Onsager's bound for 91 ions in a round harmonic trap

91 classical point ions move in three dimensions: 50 of kind A (charge q = 2, stiffness s = 1), 30 of kind B (charge q = 2, stiffness s = 3), 3 of kind C (charge q = 3, stiffness s = 4) and 8 of kind D (charge q = 2, stiffness s = 6). A pair at distance r has the energy qq′/r, and the trap gives each particle qsρ²/2, where ρ is its distance from the centre. A charge 4 of the same sign is fixed at the centre. Enclose the lowest energy E₀.

Bounds are rounded outwards (lower ones down, upper ones up). Percentage gaps come from the printed bounds.

Onsager's idea is to smear each charge over a ball of radius a. By Newton's theorem that can only lower the repulsions, and it adds the self-energy 3q²/(5a). The result is a charged fluid, whose energy is convex in its density, so it can't lie below the fluid's equilibrium.

The fluid. A layer that encloses the charge y balances at ρ³ = y/s, and adds (3/2)(sy²)^(1/3) per unit charge, whose integral is 0.9(sy⁵)^(1/3). Stiffer kinds lie inside, with empty gaps between them.
kind | y | ρ | energy
D | 4 to 20 | 0.874 to 1.494 | 224.5
C | 20 to 29 | 1.71 to 1.935 | 180.5
B | 29 to 89 | 2.13 to 3.096 | 1947.5
A | 89 to 189 | 4.465 to 5.739 | 4005.3
The total is 6357.8.

Smearing also raises a particle's trap energy by (3/10)qsa². The two costs are least at a³ = q/s, when the ball has the fluid's density, and then total 0.9q²/a. The table uses the unrounded a.
kind | a | cost each | cost in all
A | 1.2599 | 2.85732 | 142.9
B | 0.8736 | 4.12097 | 123.6
C | 0.9086 | 8.9152 | 26.7
D | 0.6934 | 5.1921 | 41.5
Subtracting 334.7 gives E₀ ≥ 6023.1.

The best of 192 numerical descents gives 6023.1 ≤ E₀ ≤ 6047.7. Its particles lie at these ρ:
kind | fluid | crystal | 2a | median distance to the nearest particle of any kind
A | 4.46–5.74 | 50 at 5.05–5.09 | 2.52 | 2.54
B | 2.13–3.10 | 30 at 2.51–2.68 | 1.75 | 1.55
C | 1.71–1.94 | 3 at 1.76–1.84 | 1.82 | 1.52
D | 0.87–1.49 | 8 at 1.17–1.20 | 1.39 | 1.30

Overlapping balls account for 0.3% of the gap (uncertified, from unrounded values): 3 AA pairs within 2.52, the closest at 2.50 (under 0.1%); 50 BB pairs within 1.75, the closest at 1.54 (0.1%); 14 BC pairs within 1.78, the closest at 1.45 (0.2%); 9 BD pairs within 1.57, the closest at 1.45 (under 0.1%); 6 CD pairs within 1.60, the closest at 1.47 (under 0.1%) and 6 DD pairs within 1.39, the closest at 1.26 (under 0.1%). The rest is the smeared crystal's energy above the fluid's. Relative to the correlation energy, 310.1, by which the crystal undercuts the 6357.8 of the fluid, the gap is 7.9%. Other shapes, each at its best size, do no better:
smearing | lower bound | gap
hollow spheres | 6006.4 | 13%
Gaussian clouds | 6011.7 | 12%
balls of one radius, 0.973 | 6007.1 | 13%

By the virial theorem the trap holds a third of E₀, so in any ground state its energy is between 2007.7 and 2015.9.